Sharing out the kinetic energy in H₁₃¹²⁺ as a centred hexagonal antiprism

Nucleus 1 (charge 1) is at (0,0,0); nuclei 2–7 (charge 1) are at height z = 0.8, 1 from the z axis, at azimuths 0°, 60°, …, 300°; nuclei 8–13 (charge 1) are at height z = −0.8, 1 from the z axis, at azimuths 30°, 90°, …, 330°. They are held fixed. An electron in ℝ³, at distances r₁, …, r₁₃ from them, has H = −½Δ − 1/r₁ − … − 1/r₁₃ in atomic units. How well do fragments of fewer than 13 nuclei bound its ground energy E from below?

Bounds are rounded outwards (lower ones down, upper ones up). Gaps, and the percentages of them closed, come from the printed bounds.

The point group D₆d makes the sites within {2–13} equivalent. The distances are
site | to 1 | to 2–13
1 | – | 1.28 (×12)
2 | 1.28 | 1 (×2), 1.68 (×2), 1.73 (×2), 2, 2.14 (×2), 2.51 (×2)

If H is an average of Hamiltonians with charges on fewer sites, E is at least the average of their ground energies, since H's ground state is a trial state for each of these fragments. If each fragment's weight is shared among its images under D₆d, it's enough to match the total charges 1 on {1} and 12 on {2–13}. Single atoms do best with charge 13 each and the weights 1/13 and 12/13, which gives E ≥ −84.5. For more sites, a search with linear programs picks weights, and charges in steps of 1. Beyond pairs it skips some sets of sites, favouring the most spread out. Pairs are certified in spheroidal coordinates, larger fragments by Birman–Schwinger.

With nearest-neighbour pairs:
−½Δ − 6/r₁ − 6/r₂ (sites 1.28 apart) ≥ −22.81, weight 1/6
−½Δ − 6/r₂ − 6/r₃ (sites 1 apart) ≥ −24.44, weight 1/3
−½Δ − 7/r₂ − 7/r₃ ≥ −31.78, weight 1/2
The charges add up: (1/6)(6) = 1 on {1}; (1/6)(6) + (1/3)(12) + (1/2)(14) = 12 on {2–13}. So E ≥ −(1/6)(22.81) − (1/3)(24.44) − (1/2)(31.78) ≥ −27.84.

With all pairs:
−½Δ − 7/r₁ − 7/r₂ (sites 1.28 apart) ≥ −30.03, weight 1/7
−½Δ − 6/r₂ − 6/r₁₀ (sites 2.51 apart) ≥ −20.40, weight 1/2
−½Δ − 7/r₂ − 7/r₁₀ ≥ −27.30, weight 5/14
The charges add up: (1/7)(7) = 1 on {1}; (1/7)(7) + (1/2)(12) + (5/14)(14) = 12 on {2–13}. So E ≥ −(1/7)(30.03) − (1/2)(20.40) − (5/14)(27.30) ≥ −24.24.

With triples:
−½Δ − 5/r₁ − 5/r₂ − 5/r₁₀ (sites 1.28, 1.28, 2.51 apart) ≥ −20.44, weight 1/5
−½Δ − 4/r₂ − 4/r₅ − 4/r₉ (sites 2, 2.14, 2.14 apart) ≥ −12.04, weight 2/3
−½Δ − 5/r₂ − 5/r₅ − 5/r₉ ≥ −17.60, weight 2/15
The charges add up: (1/5)(5) = 1 on {1}; (1/5)(10) + (2/3)(12) + (2/15)(15) = 12 on {2–13}. So E ≥ −(1/5)(20.44) − (2/3)(12.04) − (2/15)(17.60) ≥ −14.47.

With quadruples:
−½Δ − 3/r₁ − 4/r₂ − 4/r₅ − 4/r₉ (sites 1.28, 1.28, 1.28, 2, 2.14, 2.14 apart) ≥ −14.88, weight 1/3
−½Δ − 3/r₂ − 3/r₅ − 3/r₉ − 3/r₁₂ (sites 2, 2.14, 2.14, 2.14, 2.14, 2 apart) ≥ −9.21, weight 2/3
The charges add up: (1/3)(3) = 1 on {1}; (1/3)(12) + (2/3)(12) = 12 on {2–13}. So E ≥ −(1/3)(14.88) − (2/3)(9.21) ≥ −11.10.

All 13 nuclei together, with 18 Sturmian shells each, give −9.4723 ≤ E ≤ −9.4707 in 3.8 s. Gaps are measured from −9.4707.
fragments | site sets tried | lower | gap/(−E) | previous gap closed | added time
atoms | 2 | −84.5 | 792% | – | –
nearest-neighbour pairs | 2 | −27.84 | 194% | 76% | 0.5 s
all pairs | 7 | −24.24 | 156% | 20% | 0.7 s
triples | 7 | −14.47 | 53% | 66% | 16 s
quadruples | 7 | −11.10 | 17% | 67% | 18 s

By weight, the chosen pairs are 2.33 apart, against 1.74 over all 78 pairs. Searching again without one pair and its equivalents takes −24.24 to −26.90 for {1,2} and −24.63 for {2,10}. The pair bound lets each fragment choose its own state, with these uncertified moments:
state | ⟨−½Δ⟩ | ⟨1/r⟩ at 1 | ⟨1/r⟩ at 2–13
{1,2}, charges 7, 7 | 24.2 | 3.87 | 3.87
{2,10}, charges 6, 6 | 18.0 | – | 3.20
{2,10}, charges 7, 7 | 24.5 | – | 3.70
all 13 | 1.3 | 1.54 | 0.773
On average they pay 21.2 of kinetic energy for 45.4 of attraction, where the real state pays 1.3 for 10.8.

The nuclei repel by at least 48.83, so the −27.84 from nearest-neighbour pairs, unlike the atoms' bound, puts this geometry above −0.5, the energy of hydrogen and 12 distant bare nuclei.